Sharing the kinetic energy among the terms of the potential −4/r + 0.25 ln r + r^(3/2)

In the continuum in three dimensions, H = −∇² + V(r) (ħ = 1, mass ½), with V(r) = −4/r + 0.25 ln r + r^(3/2). Bound the lowest level E for ℓ = 0, ℓ = 4 and ℓ = 6 by splitting H into three one-term problems. Errors, in brackets, are relative to the kinetic energy.

Bounds are rounded outwards (lower ones down, upper ones up), and the scaled levels ε are rounded down. Errors come from the printed numbers.

Give each term a share x of T = −∇². The lowest level of a sum is at least the sum of the lowest levels, which by scaling are 16ε/x for −4/r, 0.25[ε − ½ ln(0.25/x)] for 0.25 ln r and x^(3/7) ε for r^(3/2). Each ε is the level for coefficients of unit size. It depends on λ, where the centrifugal term is (λ² − ¼)/r². For −1/r, ε = −1/(1 + 2λ)². Validated node counts bound ε from below in the other cases. The best shares make ⟨T⟩ equal in the pieces' own ground states. Next, λ²/r² can have its own shares y, so that a piece's kinetic part is proportional to x(−d²/dr² − 1/(4r²)) + yλ²/r², and its own λ is λ√(y/x). The best y make the pieces agree on ⟨1/r²⟩ too. Moments are uncertified, as is a piece's slack, which is its energy in the true state minus its lowest level. Errors are measured from the middle of the true level's interval.

For ℓ = 0, λ = 0.5, and the true level has −3.49466 < E < −3.49465, ⟨T⟩ ≈ 5.04 and ⟨1/r²⟩ ≈ 9.71. With ε = −0.25, 1.04433 and 2.70809, equal shares give −12.000 + 0.297 + 1.691, or E ≥ −10.02 (129%), and ⟨T⟩ ≈ 36.0, 0.375 and 2.17. Shares 0.8966, 0.0251 and 0.0783 give −4.4613 − 0.0262 + 0.9090, or E ≥ −3.579 (1.7%), with ⟨T⟩ ≈ 4.98, 4.98 and 4.98, and ⟨1/r²⟩ ≈ 9.95, 8.10 and 6.88. With both kinds of share:
term | x | y | own λ | ε | level | ⟨1/r²⟩ | share of slack
−4/r | 0.847 | 0.9446 | 0.52802 | −0.236557 | −4.4686 | 9.72 | 21%
0.25 ln r | 0.033 | 0.0169 | 0.35781 | 0.92164 | −0.0227 | 9.71 | 4%
r^(3/2) | 0.12 | 0.0385 | 0.28321 | 2.35657 | 0.9498 | 9.72 | 75%
This sums to E ≥ −3.542 (0.94%), so y removes 44% of the error. The radial function exp(−½r/b) has ⟨H⟩ ≈ 0.25/b² − 2/b + 0.230696 + 0.25 ln b + 5.81586b^(3/2). At b = 0.222 that is 5.0726 − 9.0090 − 0.1456 + 0.6083, so E ≤ −3.473 (0.43%). The radial function exp(−½(r/b)^1.1) has ⟨H⟩ ≈ 0.352931/b² − 2.37215/b + 0.183843 + 0.25 ln b + 4.26481b^(3/2). At b = 0.265 that is 5.02572 − 8.95151 − 0.14816 + 0.58179, so E ≤ −3.4921 (0.051%).

For ℓ = 4, λ = 4.5, and the true level has 7.141804 < E < 7.141805, ⟨T⟩ ≈ 4.18 and ⟨1/r²⟩ ≈ 0.174. With ε = −0.01, 2.49711 and 8.45069, equal shares give −0.480 + 0.660 + 5.277, or E ≥ 5.45 (40%), and ⟨T⟩ ≈ 1.44, 0.375 and 6.79. Shares 0.195, 0.0298 and 0.7752 give −0.8205 + 0.3584 + 7.5770, or E ≥ 7.114 (0.67%), with ⟨T⟩ ≈ 4.21, 4.19 and 4.19, and ⟨1/r²⟩ ≈ 0.187, 0.179 and 0.171. With both kinds of share:
term | x | y | own λ | ε | level | ⟨1/r²⟩
−4/r | 0.074 | 0.216 | 7.6882 | −0.00372877 | −0.80622 | 0.173
0.25 ln r | 0.022 | 0.0314 | 5.3761 | 2.65248 | 0.35932 | 0.174
r^(3/2) | 0.904 | 0.7526 | 4.1059 | 7.92304 | 7.58764 | 0.174
This sums to E ≥ 7.1407 (0.026%), so y removes 96% of the error. The radial function r⁴ exp(−½(r/b)^1.7) has ⟨H⟩ ≈ 3.325681/b² − 1.439691/b + 0.2629424 + 0.25 ln b + 5.153767b^(3/2). At b = 0.891 that is 4.189143 − 1.615815 + 0.234090 + 4.334523, so E ≤ 7.14195 (0.0035%).

For ℓ = 6, λ = 6.5, and the true level has 10.090730 < E < 10.090731, ⟨T⟩ ≈ 5.19 and ⟨1/r²⟩ ≈ 0.108. With ε = −1/196, 2.82191 and 11.0528, equal shares give −0.245 + 0.741 + 6.902, or E ≥ 7.39 (52%), and ⟨T⟩ ≈ 0.735, 0.375 and 8.87. Shares 0.125, 0.0241 and 0.8509 give −0.6531 + 0.4131 + 10.3138, or E ≥ 10.073 (0.34%), with ⟨T⟩ ≈ 5.22, 5.19 and 5.19, and ⟨1/r²⟩ ≈ 0.115, 0.111 and 0.107. With both kinds of share:
term | x | y | own λ | ε | level | ⟨1/r²⟩
−4/r | 0.043 | 0.135 | 11.517 | −0.00173116 | −0.644153 | 0.108
0.25 ln r | 0.016 | 0.0252 | 8.1574 | 3.02881 | 0.413593 | 0.108
r^(3/2) | 0.941 | 0.8398 | 6.1405 | 10.5933 | 10.320780 | 0.108
This sums to E ≥ 10.09022 (0.0098%), so y removes 97% of the error. The radial function r⁶ exp(−½(r/b)^1.8) has ⟨H⟩ ≈ 5.302218/b² − 1.300208/b + 0.285981 + 0.25 ln b + 5.804692b^(3/2). At b = 1.01 that is 5.197743 − 1.287335 + 0.288469 + 5.891980, so E ≤ 10.09086 (0.0025%).